Casimir bounds for spins 1/2 on a trivalent cage of 1 triangle, 3 quadrilaterals, 3 pentagons and 3 hexagons

All 16 sites have spin s = 1/2. H = Σ J Sᵢ·Sⱼ over 24 bonds:
J = 1 on the path 1–2–…–16, 1–4, 1–8, 2–9, 3–10, 5–16, 6–14, 7–12, 11–16, 13–15
Bound E₀, the lowest of its 65,536 energies, by splitting H into solvable pieces.

Bounds are rounded outwards (lower ones down, upper ones up). Gaps, the slack and its shares come from the printed numbers.

If H is a sum of pieces, E₀ is at least the sum of their lowest eigenvalues. S(A) sums the spins on the sites A, so S(A)² = Σ s(s+1) + 2Σ Sᵢ·Sⱼ. Two such spins of sizes a and b, coupled to c (written a ⊗ b → c), have S(A)·S(B) = [c(c+1) − a(a+1) − b(b+1)]/2. Images are under the 6 symmetries generated by (3 9)(4 8)(5 7)(12 16)(13 15) and (1 3)(6 16)(7 11)(8 10)(14 15).

Minimizing each bond, E₀ ≥ −24×(1/2)×(1/2 + 1) = −18. That would need S₁·S(2,4,8) = −3×0.75 = −2.25, below its minimum −1.25.

A star is a site with some of its neighbours. A linear program shares the couplings among stars:
  0.5 S₁·S(2,4,8) ≥ −0.5×(1/2)×(3/2 + 1) = −0.625; likewise S₃·S(2,4,10) and S₉·S(2,8,10)
  0.5 S₂·S(1,3,9) ≥ −0.5×(1/2)×(3/2 + 1) = −0.625
  0.5 S₄·S(1,3,5) ≥ −0.5×(1/2)×(3/2 + 1) = −0.625; likewise S₈·S(1,7,9) and S₁₀·S(3,9,11)
  0.5 S₅·S(4,6,16) ≥ −0.5×(1/2)×(3/2 + 1) = −0.625; likewise S₇·S(6,8,12) and S₁₁·S(10,12,16)
  0.5 S₆·S(5,7,14) ≥ −0.5×(1/2)×(3/2 + 1) = −0.625; likewise S₁₂·S(7,11,13) and S₁₆·S(5,11,15)
  0.5 S₁₃·S(12,14,15) ≥ −0.5×(1/2)×(3/2 + 1) = −0.625; likewise S₁₄·S(6,13,15) and S₁₅·S(13,14,16)
Pairs in several pieces get their full J: 2×0.5 = 1 on 1–2, 1–4, 4–5, 5–6, 6–14, 13–14 (and pairs equivalent by symmetry). So E₀ ≥ −3×0.625 − 0.625 − 3×0.625 − 3×0.625 − 3×0.625 − 3×0.625 = −10. No weights do better: ⟨Sᵢ·Sⱼ⟩ = −5/12 on 1–2, 1–4, 1–8, 2–3, 2–9, 3–4, 3–10, 4–5, 5–6, 5–16, 6–7, 6–14, 7–8, 7–12, 8–9, 9–10, 10–11, 11–12, 11–16, 12–13, 13–14, 13–15, 14–15, 15–16 obeys all such inequalities at this energy. But it makes S(13,14,15)² = 2.25 + 2×(−3×5/12) = −0.25, below its minimum 0.75.

Adding triangles:
  S₂·S(1,3,9) ≥ −(1/2)×(3/2 + 1) = −1.25
  S₄·S(1,3,5) ≥ −(1/2)×(3/2 + 1) = −1.25; likewise S₈·S(1,7,9) and S₁₀·S(3,9,11)
  S₆·S(5,7,14) ≥ −(1/2)×(3/2 + 1) = −1.25; likewise S₁₂·S(7,11,13) and S₁₆·S(5,11,15)
  0.5 S(13,14,15)² ≥ 0.5×(1/2)×(3/2) = 0.375
Subtract the squares' s(s+1) terms, 1.5×0.75 = 1.125. So E₀ ≥ −1.25 − 3×1.25 − 3×1.25 + 0.375 − 1.125 = −9.5. Bicliques such as S(1,3)·S(2,4) gain nothing.

Any state's mean energy bounds E₀ from above. A collinear state with 2, 4, 6, 8, 10, 12, 13, 16 down frustrates 12–13, 14–15 and gives −22×0.25 + 2×0.25 = −5. In a coupled state Sᵢ acts as gᵢS(A) (projection theorem), with g = 1 at first. Joining A to B adds the energy K times the product S(A)·S(B), where K = Σ J gᵢgⱼ over the bonds between them:
  Align S(1,9) to 1: g = 1/2.
  Align S(2,4,10) to 3/2: g = 1/3.
  Align S(5,11) to 1: g = 1/2.
  Align S(6,12) to 1: g = 1/2.
  Align S(13,14) to 1: g = 1/2, inner bonds 1×0.25 = 0.25.
  S(5,11) with S₁₆, 1 ⊗ 1/2 → 1/2: product (0.75 − 2 − 0.75)/2 = −1, K = 2×1×(1/2) = 1, energy −1; g scales by (2 − 1)/0.75 = 4/3 and −1/3.
  S(13,14) with S₁₅, 1 ⊗ 1/2 → 1/2: product (0.75 − 2 − 0.75)/2 = −1, K = 2×1×(1/2) = 1, energy −1; g scales by (2 − 1)/0.75 = 4/3 and −1/3.
  S(5,11,16) with S(13,14,15), 1/2 ⊗ 1/2 → 1: product (2 − 0.75 − 0.75)/2 = 0.25, K = 1×(−1/3)×(−1/3) = 1/9, energy 1/36; g scales by 1/2 and 1/2.
  S(5,11,13,14,15,16) with S₇, 1 ⊗ 1/2 → 3/2: product (3.75 − 2 − 0.75)/2 = 0.5, K = 0, energy 0; g scales by (2 + 0.5)/3.75 = 2/3 and 1/3.
  S(5,7,11,13,14,15,16) with S(6,12), 3/2 ⊗ 1 → 1/2: product (0.75 − 3.75 − 2)/2 = −2.5, K = 4×1×(2/9)×(1/2) + 2×1×(1/3)×(1/2) = 7/9, energy −35/18; g scales by (3.75 − 2.5)/0.75 = 5/3 and −2/3.
  S(2,4,10) with S₃, 3/2 ⊗ 1/2 → 1: product (2 − 3.75 − 0.75)/2 = −1.25, K = 3×1×(1/3) = 1, energy −1.25; g scales by (3.75 − 1.25)/2 = 5/4 and −1/4.
  S(2,3,4,10) with S₈, 1 ⊗ 1/2 → 3/2: product (3.75 − 2 − 0.75)/2 = 0.5, K = 0, energy 0; g scales by (2 + 0.5)/3.75 = 2/3 and 1/3.
  S(1,9) with S(2,3,4,8,10), 1 ⊗ 3/2 → 1/2: product (0.75 − 2 − 3.75)/2 = −2.5, K = 4×1×(5/18)×(1/2) + 2×1×(1/3)×(1/2) = 8/9, energy −20/9; g scales by (2 − 2.5)/0.75 = −2/3 and 5/3.
  S(1,2,3,4,8,9,10) with S(5,6,7,11…16), 1/2 ⊗ 1/2 → 0: product (0 − 0.75 − 0.75)/2 = −0.75, K = 2×1×(10/27)×(25/54) + 1×(5/9)×(5/9) = 475/729, energy −475/972.
So E₀ ≤ 0.25 − 2×1 + 1/36 − 35/18 − 1.25 − 20/9 − 475/972 = −3707/486, with S = 0.

method | certified E₀ | relative gap to −8.3495
24 bonds | ≥ −18.0000 | 116%
+ 64 stars | ≥ −10.0000 | 20%
+ 1 triangle | ≥ −9.5000 | 14%
+ 3 bicliques | ≥ −9.5000 | 14%
+ mixtures of S(A)², S(B)², S(A)·S(B) on pairs, ≤ 6 connected sites, stars or bicliques (0.2 s) | ≥ −9.4480 | 13%
SDP, ⟨O†O⟩ ≥ 0 for O linear in the spins (30 moments, <0.1 s) | ≥ −15.5097 | 86%
SDP, O quadratic (1015 moments, 2 s) | ≥ −8.5944 | 2.9%
collinear | ≤ −5.0000 | 40%
coupled | ≤ −7.6275 | 8.6%
matrix-product state (70 multiplets kept, S = 0, 1 s) | ≤ −8.3495 | 0

Uncertified ⟨Sᵢ·Sⱼ⟩, averaged over images, in the matrix-product state (coupled state in brackets): −0.396 (−0.370) on 1–2, −0.386 (−0.394) on 1–4, −0.350 (−0.163) on 4–5, −0.363 (−0.398) on 5–6, −0.299 (−0.176) on 6–14, −0.241 (−0.250) on 13–14. The last split's slack, −8.3495 + 9.5 = 1.1505, divides among its pieces by how far their means in that state (from unrounded correlations) exceed their minima:
piece | mean | minimum | share with images
S₆·S(5,7,14) | −1.024 | −1.25 | 59%
S₄·S(1,3,5) | −1.122 | −1.25 | 33%
S₂·S(1,3,9) | −1.187 | −1.25 | 5%
0.5 S(13,14,15)² | 0.401 | 0.375 | 2%
Rounding makes the shares total 99%.